A one-dimensional cluster A₂B₂C with contact forces

The real line holds two bosons A of mass 1, two bosons B of mass 9 and one particle C of mass 1. H = Σpᵢ²/2mᵢ + Σgᵢⱼδ(xᵢ − xⱼ) over ten pairs (ħ = 1), where g(AA) = −4, g(AB) = −1, g(AC) = −2, g(BB) = −2 and g(BC) = −1. Is A₂B₂C stable, and where is the bottom E of its spectrum?

Decimal bounds, including those on the margin of stability, are rounded outwards (lower ones down, upper ones up). Percentages come from the printed bounds.

A pair of reduced mass μ has the cusp exp(−κ|x|), with κ = −μg: κ(AA) = 4 × 1/2 = 2, κ(AB) = 1 × 9/10 = 9/10, κ(AC) = 2 × 1/2 = 1, κ(BB) = 2 × 9/2 = 9 and κ(BC) = 1 × 9/10 = 9/10. So A₂ is bound at −½ × 2 × 4 = −4, AB is bound at −½ × 9/10 × 1 = −9/20, AC is bound at −½ × 1 × 2 = −1, B₂ is bound at −½ × 9 × 2 = −9 and BC is bound at −½ × 9/10 × 1 = −9/20.

Hall–Post: the internal kinetic energy is the sum of the pairs' relative ones with weights (mᵢ + mⱼ)/21, and each weight divides that pair's energy. That gives E ≥ −4/(2/21) − 4 × (9/20)/(10/21) − 2 × 1/(2/21) − 9/(6/7) − 2 × (9/20)/(10/21) = −7917/100 = −79.1700.

Barta: E is at least the least Hψ/ψ of any positive ψ. The product ψ of the ten cusps cancels every δ, and decays in each gap at the rate a = Σκ of the pairs spanning it. With vᵢ = −∂ᵢ ln ψ/mᵢ, the 16 orderings up to reflection have
ordering | a | v | Hψ/ψ = −Σ½mv² | probability, rounded to sum to 1
AABBC | 24/5, 28/5, 137/10, 19/5 | −24/5, −4/5, −9/10, 11/10, 19/5 | −563/20 | 0.1488
AABCB | 24/5, 28/5, 137/10, 117/10 | −24/5, −4/5, −9/10, 2, 13/10 | −2509/100 | 0.0483
AACBB | 24/5, 28/5, 27/5, 117/10 | −24/5, −4/5, 1/5, −7/10, 13/10 | −2167/100 | 0.1226
ABABC | 24/5, 147/10, 137/10, 19/5 | −24/5, −11/10, 1, 11/10, 19/5 | −3013/100 | 0.0567
ABACB | 24/5, 147/10, 137/10, 117/10 | −24/5, −11/10, 1, 2, 13/10 | −2707/100 | 0.0184
ABBAC | 24/5, 147/10, 33/5, 19/5 | −24/5, −11/10, 9/10, 14/5, 19/5 | −127/4 | 0.1177
ABBCA | 24/5, 147/10, 33/5, 24/5 | −24/5, −11/10, 9/10, 9/5, 24/5 | −135/4 | 0.0932
ABCAB | 24/5, 147/10, 147/10, 117/10 | −24/5, −11/10, 0, 3, 13/10 | −2907/100 | 0.0172
ABCBA | 24/5, 147/10, 147/10, 24/5 | −24/5, −11/10, 0, 11/10, 24/5 | −3393/100 | 0.0209
ACABB | 24/5, 33/5, 27/5, 117/10 | −24/5, −9/5, 6/5, −7/10, 13/10 | −2367/100 | 0.1040
ACBAB | 24/5, 33/5, 147/10, 117/10 | −24/5, −9/5, −9/10, 3, 13/10 | −2889/100 | 0.0382
BAABC | 117/10, 147/10, 137/10, 19/5 | −13/10, −3, 1, 11/10, 19/5 | −2527/100 | 0.0233
BAACB | 117/10, 147/10, 137/10, 117/10 | −13/10, −3, 1, 2, 13/10 | −2221/100 | 0.0075
BABAC | 117/10, 147/10, 33/5, 19/5 | −13/10, −3, 9/10, 14/5, 19/5 | −2689/100 | 0.0483
BACAB | 117/10, 147/10, 147/10, 117/10 | −13/10, −3, 0, 3, 13/10 | −2421/100 | 0.0035
BBAAC | 117/10, 27/5, 33/5, 19/5 | −13/10, 7/10, −6/5, 14/5, 19/5 | −2167/100 | 0.1314
The least value, in ABCBA, proves E ≥ −3393/100 = −33.9300. The probabilities go as 1/Πa, halved for ABCBA and BACAB with no separate mirror image, and averaging with their unrounded values gives E ≤ −26.9059.

The v need not be a gradient. Squaring ∂ᵢ + mᵢvᵢ proves E ≥ −max Σ½mv² whenever the separation speeds of two neighbours, before and after their exchange, add up to at least −2g: 8 for AA, 2 for AB, 4 for AC, 4 for BB and 2 for BC. The optimum rounds to this, with v reversed and negated in mirror images.
ordering | v | Σ½mv²
AABBC | −4.98, −0.98, −0.85, 1.15, 3.29 | 27.49495
AABCB | −5.24, −1.24, −0.83, 1.52, 1.38 | 27.32265
AACBB | −5.6, −1.6, −0.24, −0.59, 1.41 | 27.5017
ABABC | −4.36, −1.12, 0.75, 1.13, 3.53 | 27.40735
ABACB | −4.66, −1.15, 0.44, 1.81, 1.41 | 27.49035
ABBAC | −3.93, −1.13, 0.87, 2.49, 3.87 | 27.46305
ABBCA | −3.77, −1.13, 0.87, 1.77, 4.39 | 27.46105
ABCAB | −4.51, −1.12, −0.27, 2.36, 1.4 | 27.4561
ABCBA | −4.06, −1.1, 0, 1.1, 4.06 | 27.3736
ACABB | −5.31, −2.37, 0.27, −0.59, 1.41 | 27.45585
ACBAB | −4.83, −1.99, −0.84, 2.02, 1.38 | 27.4297
BAABC | −1.45, −2.69, 1.31, 1.17, 3.82 | 27.3936
BAACB | −1.5, −3.01, 0.99, 2.14, 1.49 | 27.42535
BABAC | −1.4, −2.2, 0.85, 2.99, 4.15 | 27.57255
BACAB | −1.46, −2.85, 0, 2.85, 1.46 | 27.3069
BBAAC | −1.42, 0.58, −0.47, 3.53, 4.59 | 27.46255
In AABBC, for instance, AA has 2 × 4 = 8, AB has 0.13 + 1.87 = 2 with ABABC, BB has 2 × 2 = 4 and BC has 2.14 − 0.14 = 2 with AABCB. Hence E ≥ −27.57255.

For an upper bound, let the rate in a gap depend freely on the two groups that it separates: a = 4.7 for A–AB₂C, 12.3 for B–A₂BC, 3.8 for C–A₂B₂, 6 for A₂–B₂C, 14.7 for AB–ABC, 6.8 for AC–AB₂, 6.4 for B₂–A₂C and 13.9 for BC–A₂B.
ordering | probability | v | Σ½mv² | contacts Σga
AABBC | 0.1556 | −4.7, −1.3, −79/90, 101/90, 3.8 | 28.24 | −18.8 − 6 − 27.8 − 3.8 = −56.4
AABCB | 0.0481 | −4.7, −1.3, −79/90, 1.6, 41/30 | 25.04 | −18.8 − 6 − 13.9 − 12.3 = −51
AACBB | 0.1044 | −4.7, −1.3, −0.4, −59/90, 41/30 | 22.31 | −18.8 − 12 − 6.4 − 24.6 = −61.8
ABABC | 0.0635 | −4.7, −10/9, 0.8, 101/90, 3.8 | 29.81 | −4.7 − 14.7 − 13.9 − 3.8 = −37.1
ABACB | 0.0196 | −4.7, −10/9, 0.8, 1.6, 41/30 | 26.61 | −4.7 − 14.7 − 27.8 − 12.3 = −59.5
ABBAC | 0.1298 | −4.7, −10/9, 79/90, 3, 3.8 | 31.79 | −4.7 − 29.4 − 6.8 − 7.6 = −48.5
ABBCA | 0.1050 | −4.7, −10/9, 79/90, 2.1, 4.7 | 33.32 | −4.7 − 29.4 − 6.8 − 9.4 = −50.3
ABCAB | 0.0186 | −4.7, −10/9, 0, 2.4, 41/30 | 27.89 | −4.7 − 14.7 − 29.4 − 12.3 = −61.1
ABCBA | 0.0243 | −4.7, −10/9, 0, 10/9, 4.7 | 33.20 | −4.7 − 14.7 − 14.7 − 4.7 = −38.8
ACABB | 0.0921 | −4.7, −2.1, 0.4, −59/90, 41/30 | 23.67 | −9.4 − 13.6 − 6.4 − 24.6 = −54
ACBAB | 0.0401 | −4.7, −2.1, −79/90, 2.4, 41/30 | 28.00 | −9.4 − 6.8 − 14.7 − 12.3 = −43.2
BAABC | 0.0243 | −41/30, −2.4, 0.8, 101/90, 3.8 | 24.49 | −12.3 − 58.8 − 13.9 − 3.8 = −88.8
BAACB | 0.0075 | −41/30, −2.4, 0.8, 1.6, 41/30 | 21.29 | −12.3 − 58.8 − 27.8 − 12.3 = −111.2
BABAC | 0.0496 | −41/30, −2.4, 79/90, 3, 3.8 | 26.47 | −12.3 − 14.7 − 6.8 − 7.6 = −41.4
BACAB | 0.0035 | −41/30, −2.4, 0, 2.4, 41/30 | 22.57 | −12.3 − 29.4 − 29.4 − 12.3 = −83.4
BBAAC | 0.1140 | −41/30, 59/90, −0.4, 3, 3.8 | 22.14 | −24.6 − 6.4 − 27.2 − 7.6 = −65.8
The unrounded entries give E ≤ −27.1365, and sums of 3, 8 and 24 such functions, with identical particles told apart and then symmetrized, give −27.1777, −27.2588 and −27.2992 (3.6 s).

Against E ≤ −27.2992, relative gaps are 190% for Hall–Post, 24% for Barta and 0.59% for the unrounded v, whose bound is −27.4599 (0.10 s). Uncertified, the optimum's multipliers (and the trial state) give probability 0.168 (0.161) to AABBC, 0.149 (0.140) to ABBAC and 0.131 (0.119) to ABBCA, the trial state's three likeliest orderings, while ⟨δ⟩ is 2.74 (2.71) for AA, 2.81 (2.79) for AB, 2.16 (2.14) for AC, 9.44 (9.43) for BB and 2.58 (2.59) for BC.

The same bound on the fragments gives thresholds of at least −19.0851 for C + A₂B₂, at least −16.5327 for B₂ + A₂C, at least −14.9840 for A + AB₂C, at least −14.7251 for A₂ + B₂C, at least −11.7251 for AC + AB₂, at least −11.4057 for B + A₂BC, at least −6.4283 for BC + A₂B and at least −3.0355 for AB + ABC. So A₂B₂C is stable, by at least 8.2141, or about 30% of |E|.